A moment hierarchy for spins 1/2 on a polyhedron of 9 quadrilaterals and 6 pentagons

All 20 sites have spin s = 1/2. H = Σ J Sᵢ·Sⱼ over 33 bonds:
J = 1 on the path 1–2–…–20, 1–7, 1–16, 2–14, 3–6, 4–14, 5–8, 7–11, 7–17, 7–20, 9–14, 10–13, 12–20, 14–19, 15–18
It has 1,048,576 states and 6 site symmetries. Enclose its ground-state energy E₀.

Bounds are rounded outwards (lower ones down, upper ones up). Gaps and percentages come from the printed bounds.

Luttinger–Tisza. As a matrix, J + diag(μ) ⪰ 0 for μ = 2.04 on {1,2,8,9,19,20}, 2.68 on {3,5,10,12,16,18}, 2.81 on {4,6,11,13,15,17} and 5.59 on {7,14}. Then H + ½Σ μSᵢ² is a sum of squares, and E₀ ≥ −½Σ μ s(s+1) = −½(6×2.04×0.75 + 6×2.68×0.75 + 6×2.81×0.75 + 2×5.59×0.75) ≥ −21.135. With s² instead, unentangled states have ⟨H⟩ ≥ −7.045.

Or split H into solvable pieces and their symmetry images, and add up the minima. S(A) sums the spins on the sites A:
  0.5 S₇·S(1,6,8,11,17,20) ≥ −0.5×(1/2)×(3 + 1) = −1; likewise S₁₄·S(2,4,9,13,15,19)
  0.5 S₁·S(2,7,16) ≥ −0.5×(1/2)×(3/2 + 1) = −0.625 [6 images]
  0.5 S₃·S(2,4,6) ≥ −0.5×(1/2)×(3/2 + 1) = −0.625 [6 images]
  0.5 S₄·S(3,5,14) ≥ −0.5×(1/2)×(3/2 + 1) = −0.625 [6 images]
Pairs in several pieces get their full J: 2×0.5 = 1 on 1–2, 1–7, 1–16, 3–4, 3–6, 4–14 (and pairs equivalent by symmetry). So E₀ ≥ −2×1 − 6×0.625 − 6×0.625 − 6×0.625 = −13.25. Luttinger–Tisza's optimum would make 0.5 S₇·S(1,6,8,11,17,20) ≈ −2.1, below its minimum.

From above, couple spins of sizes a and b to c (a ⊗ b → c), step by step. In a coupled state Sᵢ acts as gᵢS(A) (projection theorem), with g = 1 at first. Joining A to B adds the energy K times the product S(A)·S(B), where K = Σ J gᵢgⱼ over the bonds between them:
  Align S(1,14) to 1: g = 1/2.
  Align S(3,5) to 1: g = 1/2.
  Align S(4,6) to 1: g = 1/2.
  Align S(7,9) to 1: g = 1/2.
  Align S(10,12) to 1: g = 1/2.
  Align S(11,13) to 1: g = 1/2.
  Align S(15,17) to 1: g = 1/2.
  Align S(16,18) to 1: g = 1/2.
  S(7,9) with S₈, 1 ⊗ 1/2 → 1/2: product (0.75 − 2 − 0.75)/2 = −1, K = 2×1×(1/2) = 1, energy −1; g scales by (2 − 1)/0.75 = 4/3 and −1/3.
  S(3,5) with S(4,6), 1 ⊗ 1 → 0: product (0 − 2 − 2)/2 = −2, K = 4×1×(1/2)×(1/2) = 1, energy −2.
  S(1,14) with S₂, 1 ⊗ 1/2 → 1/2: product (0.75 − 2 − 0.75)/2 = −1, K = 2×1×(1/2) = 1, energy −1; g scales by (2 − 1)/0.75 = 4/3 and −1/3.
  S(1,2,14) with S₂₀, 1/2 ⊗ 1/2 → 1: product (2 − 0.75 − 0.75)/2 = 0.25, K = 0, energy 0; g scales by 1/2 and 1/2.
  S(1,2,14,20) with S₁₉, 1 ⊗ 1/2 → 1/2: product (0.75 − 2 − 0.75)/2 = −1, K = 1×(1/3) + 1×(1/2) = 5/6, energy −5/6; g scales by (2 − 1)/0.75 = 4/3 and −1/3.
  S(1,2,14,19,20) with S(7,8,9), 1/2 ⊗ 1/2 → 0: product (0 − 0.75 − 0.75)/2 = −0.75, K = 2×1×(4/9)×(2/3) + 1×(2/3)×(2/3) = 28/27, energy −7/9.
  S(15,17) with S(16,18), 1 ⊗ 1 → 0: product (0 − 2 − 2)/2 = −2, K = 4×1×(1/2)×(1/2) = 1, energy −2.
  S(10,12) with S(11,13), 1 ⊗ 1 → 0: product (0 − 2 − 2)/2 = −2, K = 4×1×(1/2)×(1/2) = 1, energy −2.
So E₀ ≤ −2×1 − 3×2 − 5/6 − 7/9 = −173/18, with S = 0.

Matrix-product states of spin 0 keeping 10, 30, 100 and 251 multiplets (2 s) certify E₀ ≤ −10.926, −10.974, −10.976 and −10.976. From below, minimize ⟨H⟩ over moments that obey ⟨O†O⟩ ≥ 0 for O in a growing span of operators, and two commutator conditions that any ground state meets. Quadratics are Sᵢ·Sⱼ, Sᵢ×Sⱼ and the symmetric traceless tensors SᵢᵃSⱼᵇ. Gaps are relative to the best trial energy, −10.976:
  the identity and the 20 spins, which is Luttinger–Tisza with the best μ (37 moments, <0.1 s): E₀ ≥ −21.113, gap 92%
  + quadratics on the 33 bonds (277 moments, 0.1 s): E₀ ≥ −11.919, gap 8.6%
  + quadratics on 99 pairs within distance 2 (1594 moments, 3 s): E₀ ≥ −11.599, gap 5.7%
  + ⟨[H, Sᵢ·Sⱼ×Sₖ]⟩ = 0 on connected sites (1594 moments, 2 s): E₀ ≥ −11.588, gap 5.6%
  + ⟨[O†, [H, O]]⟩ ≥ 0 on bonds (1594 moments, 3 s): E₀ ≥ −11.522, gap 5.0%
So −0.5761 ≤ E₀/20 ≤ −0.5488. Entanglement gains at least −7.045 + 10.976 = 3.931, and the enclosure's width, 0.546, is 14% of that.

The quadratics gain 9.514 in reaching −11.599. That bound falls to −11.688 (under 1% of the gain lost) without Sᵢ·Sⱼ, falls to −11.823 (2% of the gain lost) without Sᵢ×Sⱼ and falls to −11.620 (under 1% of the gain lost) without the tensors.

Uncertified mean ⟨Sᵢ·Sⱼ⟩ in the last relaxation (trial state in brackets), for 51 of the 190 pairs:
  distance 1: −0.442 (−0.462) on 3 pairs like 1–2, −0.292 (−0.309) on 6 pairs like 1–7, −0.306 (−0.221) on 6 pairs like 1–16, −0.472 (−0.522) on 6 pairs like 3–4, −0.371 (−0.353) on 6 pairs like 3–6, −0.258 (−0.193) on 6 pairs like 4–14
  distance 2: 0.083 (0.077) on 6 pairs like 1–3
  distance 3: −0.069 (−0.089) on 6 pairs like 1–4
  distance 4: 0.078 (0.040) on 6 pairs like 3–10
The pieces' gap of 21% arises as the trial state's unrounded correlations give 0.5 S₇·S(1,6,8,11,17,20) ≈ −0.75 against −1, 0.5 S₁·S(2,7,16) ≈ −0.50 against −0.625, 0.5 S₃·S(2,4,6) ≈ −0.55 against −0.625 and 0.5 S₄·S(3,5,14) ≈ −0.53 against −0.625.

With ⟨H⟩ at most the trial energy, quadratics and commutators certify that in any ground state ⟨Sᵢ·Sⱼ⟩, averaged over the 6 pairs like 4–14, is in [−0.375, −0.079], out of [−0.75, 0.25]. Likewise S(S+1) ≤ 7.9, so the total spin is at most 2.